Building the Kantorovich potential of five atoms on 13 sites of a square lattice

A finite lattice model has five atoms, at most one per site. The sites are A (1,0), B (2,0), C (3,0), D (1,1), E (3,1), F (0,2), G (1,2), H (2,2), J (3,2), K (1,3), L (2,3), M (3,3), P (2,4):

    A B C
    D   E
  F G H J
    K L M
      P

The soft-core pair energy 200/(1 + r⁶/8) is rounded to w = 178, 100, 22, 12, 3, 2, 2, 1, 0, 0 at squared distances r² = 1, 2, 4, 5, 8, 9, 10, 13, 16, 17. The mean occupations are ρ = A 0.2, B 0.2, C 0.2, D 0.25, E 0.3, F 0.2, G 0.25, H 0.45, J 0.65, K 0.3, L 0.65, M 0.95, P 0.4. A plan is a mixture of configurations (lists of occupied sites) with these means, and V is the least mean repulsion of any plan. No quantum state with these occupations has less.

The pair energies are
    B   C   D   E   F   G   H   J   K   L   M   P
A 178  22 178  12  12  22  12   3   2   2   1   0
B     178 100 100   3  12  22  12   2   2   2   0
C          12 178   1   3  12  22   1   2   2   0
D              22 100 178 100  12  22  12   3   2
E                   2  12 100 178   3  12  22   2
F                     178  22   2 100  12   2   3
G                         178  22 178 100  12  12
H                             178 100 178 100  22
J                                  12 100 178  12
K                                     178  22 100
L                                         178 178
M                                             100

Given any potential u on the sites, call a configuration's repulsion minus its sum of u its net energy. If c is the lowest of the 1287 net energies, averaging gives V ≥ c + Σ u_i ρ_i. Start from the Fermi–Amaldi potential, 4/5 of Σ_{j≠i} w_ij ρ_j, rounded: u = A 85, B 121, C 96, D 160, E 206, F 100, G 256, H 383, J 314, K 241, L 379, M 268, P 210. The lowest is BFHJP, with c = 276 − 121 − 100 − 383 − 314 − 210 = −852, so V ≥ −852 + 1279.9 = 427.9.

If every lowest configuration has at most k atoms in a set S, but ρ(S) > k, raising u on S by δ gains δ(ρ(S) − k), until a fuller configuration ties. Each step scans many sets for an S with a large gain. It lists the configurations that are lowest, then one that ties with them soonest and its present net energy.
1. S = DHLM has ρ = 2.3 but gets 1 from BFHJP. AEGLM has 2 there, at 373 − 85 − 206 − 256 − 379 − 268 = −821, so δ = 31. Now u = (85, 121, 96, 191, 206, 100, 256, 414, 314, 241, 410, 299, 210), c = −883, V ≥ 468.2.
2. S = HJLM has ρ = 2.7 but gets 2 from AEGLM, BFHJP. BFHJL has 3 there, at 531 − 121 − 100 − 414 − 314 − 410 = −828, so δ = 55. Now u = (85, 121, 96, 191, 206, 100, 256, 469, 369, 241, 465, 354, 210), c = −993, V ≥ 506.7.
3. S = HJKLMP has ρ = 3.4 but gets at most 3 from AEGLM, BFHJL, BFHJP. BHJKP has 4 there, at 460 − 121 − 469 − 369 − 241 − 210 = −950, so δ = 43. Now u = (85, 121, 96, 191, 206, 100, 256, 512, 412, 284, 508, 397, 253), c = −1122, V ≥ 523.9.
4. S = GJM has ρ = 1.85 but gets 1 from BFHJL, BFHJP, BHJKP. BGJLP has 2 there, at 450 − 121 − 256 − 412 − 508 − 253 = −1100, so δ = 22. Now u = (85, 121, 96, 191, 206, 100, 278, 512, 434, 284, 508, 419, 253), c = −1144, V ≥ 542.6.
5. S = ACEHJLMP has ρ = 3.8 but gets 3 from BFHJL, BFHJP, BGJLP, BHJKP. AEHKM has 4 there, at 374 − 85 − 206 − 512 − 284 − 419 = −1132, so δ = 12. Now u = (97, 121, 108, 191, 218, 100, 278, 524, 446, 284, 520, 431, 265), c = −1180, V ≥ 552.2.
6. S = EFJKLMP has ρ = 3.45 but gets 3 from AEHKM, BFHJL, BFHJP, BGJLP, BHJKP. DEKLM has 4 there, at 474 − 191 − 218 − 284 − 520 − 431 = −1170, so δ = 10. Now u = (97, 121, 108, 191, 228, 110, 278, 524, 456, 294, 530, 441, 275), c = −1210, V ≥ 556.7.
7. S = HLMP has ρ = 2.45 but gets 2 from AEHKM, BFHJL, BFHJP, BGJLP, BHJKP, DEKLM. BFHLM has 3 there, at 521 − 121 − 110 − 524 − 530 − 441 = −1205, so δ = 5. Now u = (97, 121, 108, 191, 228, 110, 278, 529, 456, 294, 535, 446, 280), c = −1220, V ≥ 558.95.
8. S = FJKLMP has ρ = 3.15 but gets at most 3 from AEHKM, BFHJL, BFHJP, BFHLM, BGJLP, BHJKP, DEKLM, EFHLM. DJKLM has 4 there, at 717 − 191 − 456 − 294 − 535 − 446 = −1205, so δ = 15. Now u = (97, 121, 108, 191, 228, 125, 278, 529, 471, 309, 550, 461, 295), c = −1265, V ≥ 561.2.
9. S = CEGHJKLMP has ρ = 4.15 but gets at most 4 from BFHJL, BFHJP, BFHLM, BGJLP, BHJKP, DEKLM, DJKLM, EFHLM. CHJKP has 5 there, at 459 − 108 − 529 − 471 − 309 − 295 = −1253, so δ = 12. Now u = (97, 121, 120, 191, 240, 125, 290, 541, 483, 321, 562, 473, 307), c = −1313, V ≥ 563.
10. S = ABCEFJKLMP has ρ = 4.05 but gets 4 from BGJLP, BHJKP, CHJKP, DEKLM, DJKLM, EFHLM. BFJLP has 5 there, at 324 − 121 − 125 − 483 − 562 − 307 = −1274, so δ = 39. Now u = (136, 160, 159, 191, 279, 164, 290, 541, 522, 360, 601, 512, 346), c = −1469, V ≥ 564.95.
11. S = ALMP has ρ = 2.2 but gets at most 2 from BFJLP, BGJLP, BHJKP, BJKLM, CHJKP, DEKLM, DJKLM, EFHLM. AHJLP has 3 there, at 685 − 136 − 541 − 522 − 601 − 346 = −1461, so δ = 8. Now u = (144, 160, 159, 191, 279, 164, 290, 541, 522, 360, 609, 520, 354), c = −1485, V ≥ 566.55.
12. S = ABCDEHJM has ρ = 3.2 but gets at most 3 from AHJLP, BFJLP, BGJLP, BJKLM, DEKLM, DJKLM, EFHLM. CDJLM has 4 there, at 521 − 159 − 191 − 522 − 609 − 520 = −1480, so δ = 5. Now u = (149, 165, 164, 196, 284, 164, 290, 546, 527, 360, 609, 525, 354), c = −1500, V ≥ 567.55.
13. S = CGHKMP has ρ = 2.55 but gets 2 from AHJLP, BJKLM, CDJLM, DEKLM, DJKLM, EFHLM. AHJKM has 3 there, at 608 − 149 − 546 − 527 − 360 − 525 = −1499, so δ = 1. Now u = (149, 165, 165, 196, 284, 164, 291, 547, 527, 361, 609, 526, 355), c = −1502, V ≥ 568.1.
14. S = AGLM has ρ = 2.05 but gets at most 2 from AHJKM, AHJLP, BGJMP, BJKLM, CDJLM, CFHLM, DEKLM, DJKLM, DJKMP, EFHLM, EHKMP. BGJLM has 3 there, at 618 − 165 − 291 − 527 − 609 − 526 = −1500, so δ = 2. Now u = (151, 165, 165, 196, 284, 164, 293, 547, 527, 361, 611, 528, 355), c = −1506, V ≥ 568.2.
15. S = CEGHJKLMP has ρ = 4.15 but gets 4 from AHJKM, AHJLP, BGJLM, BGJMP, BJKLM, CDJLM, CFHLM, DEKLM, DJKLM, EFHLM. CGJLM has 5 there, at 619 − 165 − 293 − 527 − 611 − 528 = −1505, so δ = 1. Now u = (151, 165, 166, 196, 285, 164, 294, 548, 528, 362, 612, 529, 356), c = −1510, V ≥ 568.35.
16. S = DHMP has ρ = 2.05 but gets at most 2 from AHJKM, AHJLP, BGJLM, BGJMP, BJKLM, CDJLM, CFHLM, CGJLM, CGJMP, DEKLM, DJKLM, EFHLM. EHKMP has 3 there, at 571 − 285 − 548 − 362 − 529 − 356 = −1509, so δ = 1. Now u = (151, 165, 166, 197, 285, 164, 294, 549, 528, 362, 612, 530, 357), c = −1512, V ≥ 568.4.
17. S = AGLM has ρ = 2.05 but gets at most 2 from AHJKM, AHJLP, BGJMP, CDJLM, CFHLM, CGJMP, DEKLM, DJKLM, EFHLM, EHKMP. BGJLM has 3 there, at 618 − 165 − 294 − 528 − 612 − 530 = −1511, so δ = 1. Now u = (152, 165, 166, 197, 285, 164, 295, 549, 528, 362, 613, 531, 357), c = −1514, V ≥ 568.45.
18. S = BCEHJKLMP has ρ = 4.1 but gets 4 from AHJKM, AHJLP, BGJLM, BGJMP, CDJLM, CFHLM, CGJLM, CGJMP, DEKLM, DJKLM, EFHLM. BJKLM has 5 there, at 686 − 165 − 528 − 362 − 613 − 531 = −1513, so δ = 1. Now u = (152, 166, 167, 197, 286, 164, 295, 550, 529, 363, 614, 532, 358), c = −1518, V ≥ 568.55.

No set is short now, yet the lowest configurations still can't be mixed into ρ. Maximizing over all potentials at once, a linear program, gives u = (155, 166, 167, 197, 286, 166, 293, 548, 529, 363, 615, 536, 361), c = −1523 and V ≥ 568.8. Its lowest configurations do yield a plan, which attains that bound:
probability | configuration | repulsion | sum of u
0.2 | DJKLM | 12 + 22 + 12 + 3 + 12 + 100 + 178 + 178 + 22 + 178 = 717 | 2240
0.15 | BGJMP | 12 + 12 + 2 + 0 + 22 + 12 + 12 + 178 + 12 + 100 = 362 | 1885
0.15 | EFHLM | 2 + 100 + 12 + 22 + 22 + 12 + 2 + 178 + 100 + 178 = 628 | 2151
0.1 | AEHLM | 12 + 12 + 2 + 1 + 100 + 12 + 22 + 178 + 100 + 178 = 617 | 2140
0.1 | CGJMP | 3 + 22 + 2 + 0 + 22 + 12 + 12 + 178 + 12 + 100 = 363 | 1886
0.05 | AHJLP | 12 + 3 + 2 + 0 + 178 + 178 + 22 + 100 + 12 + 178 = 685 | 2208
0.05 | AHJMP | 12 + 3 + 1 + 0 + 178 + 100 + 22 + 178 + 12 + 100 = 606 | 2129
0.05 | BJKLM | 12 + 2 + 2 + 2 + 12 + 100 + 178 + 178 + 22 + 178 = 686 | 2209
0.05 | CDJLM | 12 + 22 + 2 + 2 + 12 + 12 + 3 + 100 + 178 + 178 = 521 | 2044
0.05 | CFHLM | 1 + 12 + 2 + 2 + 22 + 12 + 2 + 178 + 100 + 178 = 509 | 2032
0.05 | EHKMP | 100 + 3 + 22 + 2 + 100 + 100 + 22 + 22 + 100 + 100 = 571 | 2094
Hence V = 0.2·717 + 0.15·362 + 0.15·628 + 0.1·617 + 0.1·363 + 0.05·685 + 0.05·606 + 0.05·686 + 0.05·521 + 0.05·509 + 0.05·571 = 568.8, which is 231.24 below the mean field, Σ_{i<j} w_ij ρ_i ρ_j ≈ 800.04. Relative to that 231.24, the gap was 61% initially, 11% after step 4, 2.5% after step 9, 0.26% after step 14 and 0.11% after step 18.

Since c doesn't depend on ρ, the same u is a tangent bound for every other density:
charge moved | tangent bound | exact | an optimal plan
0.15 from M to C | 568.8 − 0.15·369 = 513.45 | 514.8 | 0.15 BGJMP + 0.15 CDJLP + 0.15 EFHLM + 0.1 AHJKM + 0.1 DEKLM + 0.05 AEHLM + 0.05 AHJLP + 0.05 BJKLM + 0.05 CFHLM + 0.05 CGJLM + 0.05 CGJMP + 0.05 CHJKM
0.2 from F to C | 568.8 + 0.2·1 = 569 | 569.75 | 0.25 CDJLM + 0.2 EHKMP + 0.1 AEHLM + 0.1 BGJLM + 0.1 CGJLM + 0.05 AHJLP + 0.05 AHJMP + 0.05 BGJMP + 0.05 BJKLM + 0.05 CHKMP
0.25 from H to L | 568.8 + 0.25·67 = 585.55 | 600.75 | 0.15 EGLMP + 0.1 AJKLM + 0.1 BJKLM + 0.1 CDJLM + 0.1 DJLMP + 0.1 EFHLM + 0.05 AEKLM + 0.05 AHJLP + 0.05 BFJLM + 0.05 BGJMP + 0.05 CFHLM + 0.05 CGJMP + 0.05 DJKLM
0.3 from M to B | 568.8 − 0.3·370 = 457.8 | 464.5 | 0.15 BGJMP + 0.15 CDJLP + 0.1 AEHKM + 0.1 AEHLM + 0.1 BFHJL + 0.1 BGJLP + 0.1 BHJKM + 0.1 DEKLM + 0.05 BFJLM + 0.05 CFHLM